Casimir bounds for V₉ as a 9-site fragment of the face-centred cubic lattice

Sites 1, 2, 3, 5, 6, 9 are V⁴⁺ (s = 1/2); sites 4, 7, 8 are V³⁺ (s = 1). H = Σ J Sᵢ·Sⱼ over 14 bonds (model values, cm⁻¹):
J = 200 on 1–2, 1–3, 3–6
J = 40 on 1–4, 2–4, 3–7, 4–5, 5–8, 6–7, 7–9, 8–9
J = −10 on 4–7, 4–8, 7–8
Bound E₀, the lowest of its 1728 energies, by splitting H into solvable pieces.

Bounds are rounded outwards (lower ones down, upper ones up). Gaps, the slack and its shares come from the printed numbers.

If H is a sum of pieces, E₀ is at least the sum of their lowest eigenvalues. S(A) sums the spins on the sites A, so S(A)² = Σ s(s+1) + 2Σ Sᵢ·Sⱼ. Two such spins of sizes a and b, coupled to c (written a ⊗ b → c), have S(A)·S(B) = [c(c+1) − a(a+1) − b(b+1)]/2. Images are under (1 3)(2 6)(4 7)(5 9).

Minimizing each bond, E₀ ≥ −3×200×(1/2)×(1/2 + 1) − 8×40×(1/2)×(1 + 1) − 3×10×1×1 = −800. That would need S₁·S(2,3,4) = −2×0.75 − 1 = −2.5, below its minimum −1.5.

A star is a site with some of its neighbours. A linear program shares the couplings among stars:
  40 S₁·S(2,3,4) ≥ −40×(1/2)×(2 + 1) = −60; likewise S₃·S(1,6,7)
  60 S₁·S(2,3) ≥ −60×(1/2)×(1 + 1) = −60; likewise S₃·S(1,6)
  40 S₂·S(1,4) ≥ −40×(1/2)×(3/2 + 1) = −50; likewise S₆·S(3,7)
  40 S₅·S(4,8) ≥ −40×(1/2)×(2 + 1) = −60; likewise S₉·S(7,8)
  60 S₁·S₂ ≥ −60×(1/2)×(1/2 + 1) = −45; likewise S₃·S₆
  −10 S₄·S₇ ≥ −10×1×1 = −10
  −10 S₄·S₈ ≥ −10×1×1 = −10; likewise S₇·S₈
Pairs in several pieces get their full J: 2×60 + 2×40 = 200 on 1–2, 1–3 (and pairs equivalent by symmetry). So E₀ ≥ −2×60 − 2×60 − 2×50 − 2×60 − 2×45 − 10 − 2×10 = −580. Triangles such as S(1,2,4)² gain nothing. Bicliques such as S(1,7)·S(3,4) gain nothing.

S(A)², S(B)² and S(A)·S(B) commute, so mixed pieces are solvable too, bonded or not:
  40 S(1,2)·S(3,4) + 50 S(1,2)² is least at 1 ⊗ 3/2 → 1/2: 40×(−2.5) + 50×2 = 0 [2 images]
  30 S(1,2,3)² ≥ 30×(1/2)×(3/2) = 22.5; likewise S(1,3,6)²
  40 S₅·S(4,8) − 5 S(4,8)² is least at 1/2 ⊗ 2 → 3/2: 40×(−1.5) − 5×6 = −90 [2 images]
  40 S₁·S₂ ≥ −40×(1/2)×(1/2 + 1) = −30; likewise S₃·S₆
  −100 S₁·S₆ ≥ −100×(1/2)×(1/2) = −25; likewise S₂·S₃
  −10 S₄·S₇ ≥ −10×1×1 = −10
Pairs in several pieces get their full J: 100 + 60 + 40 = 200 on 1–2; 2×60 + 2×40 = 200 on 1–3; 60 + 40 − 100 = 0 on 1–6 (and pairs equivalent by symmetry). Subtract the squares' s(s+1) terms, 380×0.75 − 20×2 = 245. So E₀ ≥ 2×22.5 − 2×90 − 2×30 − 2×25 − 10 − 245 = −500.

Any state's mean energy bounds E₀ from above. A collinear state with 2, 3, 4, 7, 8 down frustrates 2–4, 3–7 and gives −3×50 − 6×20 − 3×10 + 2×20 = −260. In a coupled state Sᵢ acts as gᵢS(A) (projection theorem), with g = 1 at first. Joining A to B adds the energy K times the product S(A)·S(B), where K = Σ J gᵢgⱼ over the bonds between them:
  Align S(4,8) to 2: g = 1/2, inner bonds −10×1 = −10.
  S₁ with S₂, 1/2 ⊗ 1/2 → 0: product (0 − 0.75 − 0.75)/2 = −0.75, K = 200, energy −150.
  S₃ with S₆, 1/2 ⊗ 1/2 → 0: product (0 − 0.75 − 0.75)/2 = −0.75, K = 200, energy −150.
  S(4,8) with S₅, 2 ⊗ 1/2 → 3/2: product (3.75 − 6 − 0.75)/2 = −1.5, K = 2×40×(1/2) = 40, energy −60; g scales by (6 − 1.5)/3.75 = 6/5 and −1/5.
  S(4,5,8) with S₇, 3/2 ⊗ 1 → 5/2: product (8.75 − 3.75 − 2)/2 = 1.5, K = −2×10×(3/5) = −12, energy −18; g scales by (3.75 + 1.5)/8.75 = 3/5 and 2/5.
  S(4,5,7,8) with S₉, 5/2 ⊗ 1/2 → 2: product (6 − 8.75 − 0.75)/2 = −1.75, K = 40×(2/5) + 40×(9/25) = 30.4, energy −53.2.
So E₀ ≤ −10 − 2×150 − 60 − 18 − 53.2 = −441.2, with S = 2 carried by S(4,5,7,8,9).

method | certified E₀ | relative gap to −469.57
14 bonds | ≥ −800.00 | 70%
+ 75 stars | ≥ −580.00 | 24%
+ 5 triangles | ≥ −580.00 | 24%
+ 3 bicliques | ≥ −580.00 | 24%
11 pieces as above | ≥ −500.00 | 6.5%
SDP, ⟨O†O⟩ ≥ 0 for O linear in the spins (20 moments, <0.1 s) | ≥ −721.63 | 54%
SDP, O quadratic (264 moments, 0.2 s) | ≥ −470.16 | 0.13%
collinear | ≤ −260.00 | 45%
coupled | ≤ −441.20 | 6.0%
diagonalization (blocks ≤ 105, <0.1 s) | −469.58 to −469.57 | 0

Uncertified ⟨Sᵢ·Sⱼ⟩, averaged over images, in the ground state (coupled state in brackets): −0.680 (−0.750) on 1–2, −0.255 (0.000) on 1–3, 0.004 (0.000) on 1–4, −0.015 (0.000) on 2–4, −0.766 (−0.725) on 4–5, 0.895 (0.900) on 4–7, 0.957 (0.950) on 4–8, −0.707 (−0.690) on 5–8. The last split's slack, −469.57 + 500 = 30.43, divides among its pieces by how far their means in that state (from unrounded correlations) exceed their minima:
piece | mean | minimum | share with images
−100 S₁·S₆ | −18.5 | −25 | 43%
40 S(1,2)·S(3,4) + 50 S(1,2)² | 3.8 | 0 | 25%
40 S₁·S₂ | −27.2 | −30 | 18%
40 S₅·S(4,8) − 5 S(4,8)² | −88.47 | −90 | 10%
−10 S₄·S₇ | −9.0 | −10 | 3%
30 S(1,2,3)² | 22.51 | 22.5 | <0.5%
Rounding makes the shares total 99%.

Diagonalization finds S = 2 for the ground state. It puts other total spins, led by 1, above −430.54, so at least 39.03 cm⁻¹ higher.